Local energies for the transverse-field Ising model on a graph of five sites and five bonds

The bonds ⟨ij⟩ are 1–2, 2–3, 2–4, 3–4, 4–5. With Pauli matrices, H = Σ J ZᵢZⱼ − Σ h Xᵢ. Enclose the lowest eigenvalue E₀ for
  (a) J = −3; h = 4
  (b) J = 1; h = 4 on sites 2, 4 and 1 elsewhere

Bounds are rounded outwards (lower ones down, upper ones up). Percentages come from the rounded numbers as printed.

(a) No off-diagonal element is positive, so by Perron–Frobenius some ground state is nonnegative and has every symmetry. Up to the site permutation (1 5)(2 4), and flipping all spins, the amplitudes (with their weights) are ψ₁ on ↑↑↑↑↑ (2), ψ₂ on ↓↑↑↑↑ (4), ψ₃ on ↑↓↑↑↑ (4), ψ₄ on ↑↑↓↑↑ (2), ψ₅ on ↓↓↑↑↑ (4), ψ₆ on ↓↑↓↑↑ (4), ψ₇ on ↓↑↑↓↑ (4), ψ₈ on ↓↑↑↑↓ (2), ψ₉ on ↑↓↓↑↑ (4), ψ₁₀ on ↑↓↑↓↑ (2). The weight w counts the configurations that share an amplitude. H is symmetric for the squared norm Σ wψ², and ⟨H⟩ = Σ wψ(Hψ)/Σ wψ². On the amplitudes, H acts as
  (Hψ)₁ = −15ψ₁ − 8ψ₂ − 8ψ₃ − 4ψ₄
  (Hψ)₂ = −4ψ₁ − 9ψ₂ − 4ψ₅ − 4ψ₆ − 4ψ₇ − 4ψ₈
  (Hψ)₃ = −4ψ₁ + 3ψ₃ − 4ψ₅ − 4ψ₇ − 4ψ₉ − 4ψ₁₀
  (Hψ)₄ = −4ψ₁ − 3ψ₄ − 8ψ₆ − 8ψ₉
  (Hψ)₅ = −4ψ₂ − 4ψ₃ − 7ψ₅ − 4ψ₆ − 4ψ₉
  (Hψ)₆ = −4ψ₂ − 4ψ₄ − 4ψ₅ + 3ψ₆ − 4ψ₇ − 4ψ₁₀
  (Hψ)₇ = −4ψ₂ − 4ψ₃ − 4ψ₆ + 5ψ₇ − 4ψ₉
  (Hψ)₈ = −8ψ₂ − 3ψ₈ − 8ψ₉ − 4ψ₁₀
  (Hψ)₉ = −4ψ₃ − 4ψ₄ − 4ψ₅ − 4ψ₇ − 4ψ₈ + 3ψ₉
  (Hψ)₁₀ = −8ψ₃ − 8ψ₆ − 4ψ₈ + 9ψ₁₀
The row sums are −35, −29, −17, −23, −23, −17, −11, −23, −17, −11, so E₀ ≥ −35 (Gershgorin).

For any positive ψ, the lowest level is a weighted average of the entry-by-entry ratios Hψ/ψ, as the overlap of ψ with that nonnegative ground state shows. So the least ratio is a lower bound (Barta), while ⟨H⟩ is an upper bound. ψ = (6, 4, 3, 3, 3, 2, 2, 3, 2, 2) gives Hψ = (−158, −100, −51, −65, −65, −50, −34, −65, −50, −34), with ratios of about −26.33, −25, −17, −21.67, −21.67, −25, −17, −21.67, −25, −17. The least gives E₀ ≥ −79/3 ≥ −26.3334, and ⟨H⟩ = (−1896 − 1600 − 612 − 390 − 780 − 400 − 272 − 390 − 400 − 136)/(72 + 64 + 36 + 18 + 36 + 16 + 16 + 18 + 16 + 8) = −22.92.

ψ = (20, 12, 6, 8, 7, 6, 4, 8, 5, 4) gives Hψ = (−476, −288, −142, −192, −165, −122, −96, −176, −117, −92), with ratios of about −23.8, −24, −23.67, −24, −23.57, −20.33, −24, −22, −23.4, −23. The least gives E₀ ≥ −24, and ⟨H⟩ = (−19040 − 13824 − 3408 − 3072 − 4620 − 2928 − 1536 − 2816 − 2340 − 736)/(800 + 576 + 144 + 128 + 196 + 144 + 64 + 128 + 100 + 32) = −6790/289 ≤ −23.4948.

Hence −24 ≤ E₀ ≤ −23.4948, a gap of 5.9% of the trial energy's depth below the best unsymmetrized configuration (at −15). Numerically (uncertified) E₀ ≈ −23.5336, so the lower bound has 92% of the slack.

(b) Now
  (Hψ)₁ = 5ψ₁ − 2ψ₂ − 8ψ₃ − ψ₄
  (Hψ)₂ = −ψ₁ + 3ψ₂ − 4ψ₅ − ψ₆ − 4ψ₇ − ψ₈
  (Hψ)₃ = −4ψ₁ − ψ₃ − ψ₅ − ψ₇ − ψ₉ − 4ψ₁₀
  (Hψ)₄ = −ψ₁ + ψ₄ − 2ψ₆ − 8ψ₉
  (Hψ)₅ = −4ψ₂ − ψ₃ − 4ψ₆ − ψ₉
  (Hψ)₆ = −ψ₂ − ψ₄ − 4ψ₅ − ψ₆ − 4ψ₇ − ψ₁₀
  (Hψ)₇ = −4ψ₂ − ψ₃ − 4ψ₆ − 4ψ₇ − ψ₉
  (Hψ)₈ = −2ψ₂ + ψ₈ − 8ψ₉ − ψ₁₀
  (Hψ)₉ = −ψ₃ − 4ψ₄ − ψ₅ − ψ₇ − 4ψ₈ − ψ₉
  (Hψ)₁₀ = −8ψ₃ − 2ψ₆ − ψ₈ − 3ψ₁₀
The row sums are −6, −8, −12, −10, −10, −12, −14, −10, −12, −14, so E₀ ≥ −14.

ψ = (3, 3, 4, 4, 3, 4, 5, 4, 4, 5) gives Hψ = (−27, −34, −48, −39, −36, −48, −56, −39, −48, −59), with ratios of about −9, −11.33, −12, −9.75, −12, −12, −11.2, −9.75, −12, −11.8. The least gives E₀ ≥ −12, and ⟨H⟩ = (−162 − 408 − 768 − 312 − 432 − 768 − 1120 − 312 − 768 − 590)/(18 + 36 + 64 + 32 + 36 + 64 + 100 + 32 + 64 + 50) = −705/62 ≤ −11.3709.

ψ = (7, 9, 11, 9, 9, 12, 14, 9, 10, 14) gives Hψ = (−80, −93, −128, −102, −105, −136, −161, −103, −116, −163), with ratios of about −11.43, −10.33, −11.64, −11.33, −11.67, −11.33, −11.5, −11.44, −11.6, −11.64. The least gives E₀ ≥ −35/3 ≥ −11.6667, and ⟨H⟩ = (−1120 − 3348 − 5632 − 1836 − 3780 − 6528 − 9016 − 1854 − 4640 − 4564)/(98 + 324 + 484 + 162 + 324 + 576 + 784 + 162 + 400 + 392) ≤ −11.4187.

Hence −11.6667 ≤ E₀ ≤ −11.4187, a gap of 2.9% of the trial energy's depth below the best unsymmetrized configuration (at −3). Numerically E₀ ≈ −11.4304, so the lower bound has 95% of the slack.